Ground state of 10 particles with the Coulomb repulsion 1/r on a prolate spheroid

10 identical classical particles lie on the spheroid ρ² + (z/3)² = 1 (ρ is the distance from the z axis). Each of the 45 pairs adds v = 1/r, with r the straight-line distance. Enclose the lowest energy E₀ over all configurations.

Bounds, including the cost of any other n, are rounded outwards (lower ones down, upper ones up). Gaps come from the printed bounds.

The tangent in r² at r = 4.47 gives v ≥ 0.33557 − 0.0055982r² (rounded outwards). All points lie in a ball of squared radius 9, so Σ_pairs r² ≤ 900, and E₀ ≥ 10.06. A regular 10-gon at ρ = 1 has the distances 0.618, 1.176, 1.618, 1.902, 2. Unrounded, they give v = 1.62, 0.851, 0.618, 0.526, 0.500, so E₀ ≤ 38.7.

The best of 600 numerical descents (point group D2d), with its particles grouped by place on the meridian, and with distances and energies from the unrounded positions:
particles | ρ | z | azimuths φ (°) | nearest r | Σv within
1 | 0 | 3 | – | 1.271 | 0
2 | 0.753 | 1.976 | 0 180 | 1.271 | 0.6645
2 | 0.975 | 0.664 | 90 270 | 1.799 | 0.5127
2 | 0.975 | −0.664 | 0 180 | 1.799 | 0.5127
2 | 0.753 | −1.976 | 90 270 | 1.271 | 0.6645
1 | 0 | −3 | – | 1.271 | 0
Pairs between rows add 17.0342. The total, verified and rounded up, gives E₀ ≤ 19.3886.

Let K(x, x′) = Σ_m K_m(s, s′) cos m(φ − φ′), s being the place on the meridian. If each K_m is a positive semidefinite form in a few functions of s, then Σ_ij K, with i = j included, is a sum of squares. Subtracting it and sharing the one-body terms among the pairs gives E₀ ≥ 45 min [v − 2K(x, x′) + W(x) + W(x′)] with W = −K(x, x)/9. With functions adapted to the trial configuration above, a semidefinite program picks K at sampled positions, and the minimum is then bounded rigorously on small cells that cover all positions. Its dual, the relaxed optimum, is a pair distribution that no configuration need have. The table gives its (uncertified) particle count and mean z in zones cut midway between the rows above. Gaps are relative to 10a|v′(a)| = 7.87, with a = 1.27 the median nearest distance.
functions for m = 0, 1, … | relaxed optimum | lower bound | gap | seconds
5 1 | 1.89 at 2.9, 1.19 at 1.76, 1.87 at 0.86, 2 at −0.81, 1.16 at −1.74, 1.89 at −2.89 | 17.76 | 21% | 4.4
6 3 1 | 1.86 at 2.99, 1.24 at 1.73, 1.92 at 0.7, 1.91 at −0.7, 1.23 at −1.75, 1.84 at −2.99 | 18.510 | 11% | 5.1
8 6 3 1 | 1.38 at 3, 1.86 at 1.76, 1.76 at 0.63, 1.76 at −0.64, 1.86 at −1.77, 1.38 at −3 | 19.153 | 3.0% | 7.5
11 9 7 4 1 | 1.02 at 3, 2.22 at 1.89, 1.79 at 0.54, 1.73 at −0.56, 2.22 at −1.89, 1.02 at −3 | 19.3713 | 0.22% | 8.1
13 12 11 9 7 4 1 | 1 at 3, 2 at 1.97, 2 at 0.66, 2 at −0.66, 2 at −1.97, 1 at −3 | 19.3844 | 0.053% | 15

Most of the best kernel's gap of 0.0042 is lost in passing from sampled positions to whole cells.

The number n of particles with |z| < 3 cos(5π/32) ≈ 2.646 is 8 in the trial and 8 in the best kernel's relaxed optimum. Once n is fixed, pairs with two, one or no particles there can have separate minima. For n = 8 a new kernel gives 28 × 0.4312115 + 16 × 0.4300922 + 1 × 0.4302735 ≥ 19.3856. One more kernel is made for n = 0 to 7 together and one for n = 9 to 10 together (42 s in all), and each n takes the best bound from any kernel, the earlier ones included:
n | E, at least
0 to 5 | 19.7062
6 | 19.5881
7 | 19.4713
8 | 19.3856
9 | 19.4990
10 | 19.5927
Every ground state thus has n = 8, and any other n costs at least 0.082 more. In all, 19.3856 ≤ E₀ ≤ 19.3886, a gap of 0.038% against the tangent's 119%.